Bounding H² instead of H: an Ising model with transverse fields on some sites on an open chain of three sites

Each site has a spin ½ with Pauli matrices X, Y, Z, and a string is a product of these. Enclose the lowest eigenvalue E₀ of
  (a) H = Z₁Z₂ + Z₂Z₃ − 2X₁ − X₂
  (b) H = −2Z₁Z₂ − 2Z₂Z₃ − 2X₂ − 3X₃
  (c) H = −2Z₁Z₂ − 2Z₂Z₃ − X₂ − X₃
  (d) H = −2Z₁Z₂ − 4Z₂Z₃ − 3X₂ − 2X₃

Bounds are rounded outwards (lower ones down, upper ones up). Percentages come from the rounded numbers as printed.

(a) A sum Σ aP of mutually anticommuting strings squares to Σ a², so it is at least −√(Σ a²). Splitting the terms into such groups,
  −2X₁ + Z₁Z₂ ≥ −√(4 + 1) = −√5
  −X₂ + Z₂Z₃ ≥ −√(1 + 1) = −√2
and E₀ ≥ −√2 − √5 ≥ −3.6503.

In H², only commuting pairs leave cross terms:
  2(Z₁Z₂)(Z₂Z₃) = 2Z₁Z₃
  2(Z₂Z₃)(−2X₁) = −4X₁Z₂Z₃
  2(−2X₁)(−X₂) = 4X₁X₂
So H² = 7 + 2Z₁Z₃ − 4X₁Z₂Z₃ + 4X₁X₂.

Grouping again,
  4X₁X₂ + 2Z₁Z₃ − 4X₁Z₂Z₃ ≤ √(16 + 4 + 16) = 6
Thus H² ≤ 13 and E₀ ≥ −√13 ≥ −3.6056.

For an upper bound, take the state (unnormalized, with Z = 1 on ↑):
  |↑↑↑⟩ + 3|↑↓↑⟩ + |↓↑↑⟩ + 2|↓↓↑⟩ on sites 1, 2 and 3, with ⟨X₁⟩ = 14/15, ⟨X₂⟩ = 2/3, ⟨Z₁Z₂⟩ = −1/3, ⟨Z₂Z₃⟩ = −11/15
This gives ⟨H⟩ = −1/3 − 11/15 − 2·(14/15) − 2/3 = −18/5 = −3.6.

Hence −3.6056 ≤ E₀ ≤ −3.6, a gap of 0.16% of the trial energy's depth below the spectrum's mean (at 0). Numerically (uncertified) E₀ ≈ −3.60555, so the upper bound has all of the slack, but for rounding.

(b) Grouping the terms,
  −2X₂ − 2Z₁Z₂ ≥ −√(4 + 4) = −2√2
  −3X₃ − 2Z₂Z₃ ≥ −√(9 + 4) = −√13
and E₀ ≥ −2√2 − √13 ≥ −6.4340.

The cross terms are
  2(−2Z₁Z₂)(−2Z₂Z₃) = 8Z₁Z₃
  2(−2Z₁Z₂)(−3X₃) = 12Z₁Z₂X₃
  2(−2X₂)(−3X₃) = 12X₂X₃
So H² = 21 + 8Z₁Z₃ + 12Z₁Z₂X₃ + 12X₂X₃.

Grouping again,
  12X₂X₃ + 12Z₁Z₂X₃ + 8Z₁Z₃ ≤ √(144 + 144 + 64) = 4√22
Thus H² ≤ 21 + 4√22 and E₀ ≥ −6.3057.

For an upper bound, take the state:
  7|↑↑↑⟩ + 4|↑↑↓⟩ + 2|↑↓↑⟩ + 2|↑↓↓⟩ on sites 1, 2 and 3, with ⟨X₂⟩ = 44/73, ⟨X₃⟩ = 64/73, ⟨Z₁Z₂⟩ = 57/73, ⟨Z₂Z₃⟩ = 33/73
This gives ⟨H⟩ = −2·(57/73) − 2·(33/73) − 2·(44/73) − 3·(64/73) = −460/73 ≤ −6.3013.

Hence −6.3057 ≤ E₀ ≤ −6.3013, a gap of 0.070% of the trial energy's depth below the spectrum's mean (at 0). Numerically E₀ ≈ −6.30568, so the upper bound has over 99% of the slack.

(c) Grouping the terms,
  −X₂ − 2Z₁Z₂ ≥ −√(1 + 4) = −√5
  −X₃ − 2Z₂Z₃ ≥ −√(1 + 4) = −√5
and E₀ ≥ −2√5 ≥ −4.4722.

The cross terms are
  2(−2Z₁Z₂)(−2Z₂Z₃) = 8Z₁Z₃
  2(−2Z₁Z₂)(−X₃) = 4Z₁Z₂X₃
  2(−X₂)(−X₃) = 2X₂X₃
So H² = 10 + 8Z₁Z₃ + 4Z₁Z₂X₃ + 2X₂X₃.

Grouping again,
  2X₂X₃ + 4Z₁Z₂X₃ + 8Z₁Z₃ ≤ √(4 + 16 + 64) = 2√21
Thus H² ≤ 10 + 2√21 and E₀ ≥ −4.3779.

For an upper bound, take these blocks side by side:
  |↓↑⟩ + 7|↓↓⟩ on sites 1 and 2, with ⟨X₂⟩ = 7/25, ⟨Z₂⟩ = −24/25, ⟨Z₁Z₂⟩ = 24/25
  |↑⟩ + 4|↓⟩ on site 3, with ⟨X₃⟩ = 8/17, ⟨Z₃⟩ = −15/17
A term's mean is the product of its parts' means in the blocks. This gives ⟨H⟩ = −2·(24/25) − 2·(−24/25)·(−15/17) − 7/25 − 8/17 = −371/85 ≤ −4.3647.

Hence −4.3779 ≤ E₀ ≤ −4.3647, a gap of 0.30% of the trial energy's depth below the spectrum's mean (at 0). Numerically E₀ ≈ −4.3778, so the upper bound has over 99% of the slack.

(d) Grouping the terms,
  −3X₂ − 2Z₁Z₂ ≥ −√(9 + 4) = −√13
  −2X₃ − 4Z₂Z₃ ≥ −√(4 + 16) = −2√5
and E₀ ≥ −2√5 − √13 ≥ −8.0777.

The cross terms are
  2(−2Z₁Z₂)(−4Z₂Z₃) = 16Z₁Z₃
  2(−2Z₁Z₂)(−2X₃) = 8Z₁Z₂X₃
  2(−3X₂)(−2X₃) = 12X₂X₃
So H² = 33 + 16Z₁Z₃ + 8Z₁Z₂X₃ + 12X₂X₃.

Grouping again,
  12X₂X₃ + 8Z₁Z₂X₃ + 16Z₁Z₃ ≤ √(144 + 64 + 256) = 4√29
Thus H² ≤ 33 + 4√29 and E₀ ≥ −7.3852.

For an upper bound, take the state:
  4|↑↑↑⟩ + |↑↑↓⟩ + |↑↓↑⟩ + |↑↓↓⟩ on sites 1, 2 and 3, with ⟨X₂⟩ = ⟨X₃⟩ = 10/19, ⟨Z₁Z₂⟩ = ⟨Z₂Z₃⟩ = 15/19
This gives ⟨H⟩ = −2·(15/19) − 4·(15/19) − 3·(10/19) − 2·(10/19) = −140/19 ≤ −7.3684.

Hence −7.3852 ≤ E₀ ≤ −7.3684, a gap of 0.23% of the trial energy's depth below the spectrum's mean (at 0). Numerically E₀ ≈ −7.38516, so the upper bound has over 99% of the slack.